Anisotropic chiral two-photon Rabi model: fourth level of a sector

A doublet (σz = ±1, σ₊ = σ₋† = |↑⟩⟨↓|) couples to untruncated oscillators a and b. In units of a's quantum,
H = a†a + b†b + 0.5σz + 0.4(a²σ₊ + a†²σ₋) + 0.2(b†²σ₊ + b²σ₋).
Enclose the fourth-lowest eigenvalue E among the states that H connects to |0,0,↓⟩ (no quanta in a, none in b).

Bounds are rounded outwards (lower ones down, upper ones up). Gaps and percentage errors come from the printed numbers.

a²σ₊ annihilates |0,0,↓⟩, and b†²σ₊ and a†²σ₋ alternately generate |0,0,↓⟩, |0,2,↑⟩, |2,2,↓⟩, |2,4,↑⟩, |4,4,↓⟩, …. In this chain d(n) = ⟨n|H|n⟩ and β(n) = ⟨n−1|H|n⟩², counting sites from 0.
|2j,2j,↓⟩: d(2j) = 2j + 2j − 0.5 = 4j − 0.5, β(2j) = 0.16(2j)(2j−1).
|2j,2j+2,↑⟩: d(2j+1) = 2j + (2j+2) + 0.5 = 4j + 2.5, β(2j+1) = 0.04(2j+2)(2j+1).
Thus d = −0.5, 2.5, 3.5, 6.5, 7.5, 10.5, 11.5, 14.5, … and β = 0, 0.08, 0.32, 0.48, 1.92, 1.2, 4.8, 2.24, ….

For any weight q > 0, a link can lower the energy by at most qψ(n)² + (β/q)ψ(n−1)², by a completed square. So H ≥ diag R, with R(n) = d(n) − q(n) − β(n+1)/q(n+1) and q(0) = 0. For the tail, q(2j) = 0.32(2j) and q(2j+1) = 0.32(2j+2) give
R(2j) = 4j − 0.5 − 0.32(2j) − 0.125(2j+1) = 3.11j − 0.625,
R(2j+1) = 4j + 2.5 − 0.32(2j+2) − 0.5(2j+1) = 2.36j + 1.36.
Beyond site 8, R(n) ≥ R(9) = 10.8 ≥ x = 5.569, so there the pivots of H − x, eliminated inwards by p(n) = d(n) − x − β(n+1)/p(n+1), are at least q(n). From q(9) = 3.2, rounding down:
p(8): 9.931 − 3.6/3.2 → 8.806
p(7): 8.931 − 8.96/8.806 → 7.913
p(6): 5.931 − 2.24/7.913 → 5.647
p(5): 4.931 − 4.8/5.647 → 4.08
p(4): 1.931 − 1.2/4.08 → 1.636
p(3): 0.931 − 1.92/1.636 → −0.243
p(2): −2.069 + 0.48/0.243 → −0.094
p(1): −3.069 + 0.32/0.094 → 0.335
p(0): −6.069 − 0.08/0.335 → −6.308
With three negative pivots, Sylvester's law of inertia allows at most three levels below x, so E ≥ 5.569.

Cutting the chain after site 8 can only raise each level (Ritz). At x = 5.571, rounding up:
p(8): 9.929 → 9.929
p(7): 8.929 − 8.96/9.929 → 8.027
p(6): 5.929 − 2.24/8.027 → 5.65
p(5): 4.929 − 4.8/5.65 → 4.08
p(4): 1.929 − 1.2/4.08 → 1.635
p(3): 0.929 − 1.92/1.635 → −0.245
p(2): −2.071 + 0.48/0.245 → −0.111
p(1): −3.071 + 0.32/0.111 → −0.188
p(0): −6.071 + 0.08/0.188 → −5.645
Four are negative, so E < 5.571.

Likewise, with more digits and enough sites to converge, for levels 1 to 5:
level | uncoupled | lower | upper
1 | −0.5 | −0.5272 | −0.5271
2 | 2.5 | 2.2459 | 2.2460
3 | 3.5 | 3.5961 | 3.5962
4 | 6.5 | 5.5703 | 5.5704
5 | 7.5 | 7.8972 | 7.8973
Levels 2 and 3 stay at least 1.35 apart.

Levels 3 to 5 have the mean spacing D ≈ 2.15. Each row is a separate certificate, whose pivots keep more digits than the worked ones.
last site kept | lower (pivots) | upper (chain cut there) | gap/D | time
3 | 5.28 | 6.66 | 0.64 | 3 ms
4 | 5.43 | 5.68 | 0.12 | 3 ms
5 | 5.495 | 5.590 | 0.044 | 4 ms
7 | 5.56974 | 5.57043 | 3.2e-4 | 5 ms
8 | 5.570291 | 5.570309 | 8.4e-6 | 4 ms
10 | 5.570304116 | 5.570304157 | 1.9e-8 | 4 ms

The uncertified eigenvector's largest weights are 52.5% on |2,4,↑⟩, 37.7% on |4,4,↓⟩ and 6.5% on |2,2,↓⟩, with ⟨a†a⟩ ≈ 2.82, ⟨b†b⟩ ≈ 3.93 and ⟨σz⟩ ≈ 0.108. Second-order perturbation theory about site 3 gives 6.5 + 0.48/3 − 1.92/1 ≈ 4.740, which is too low by 39% of D.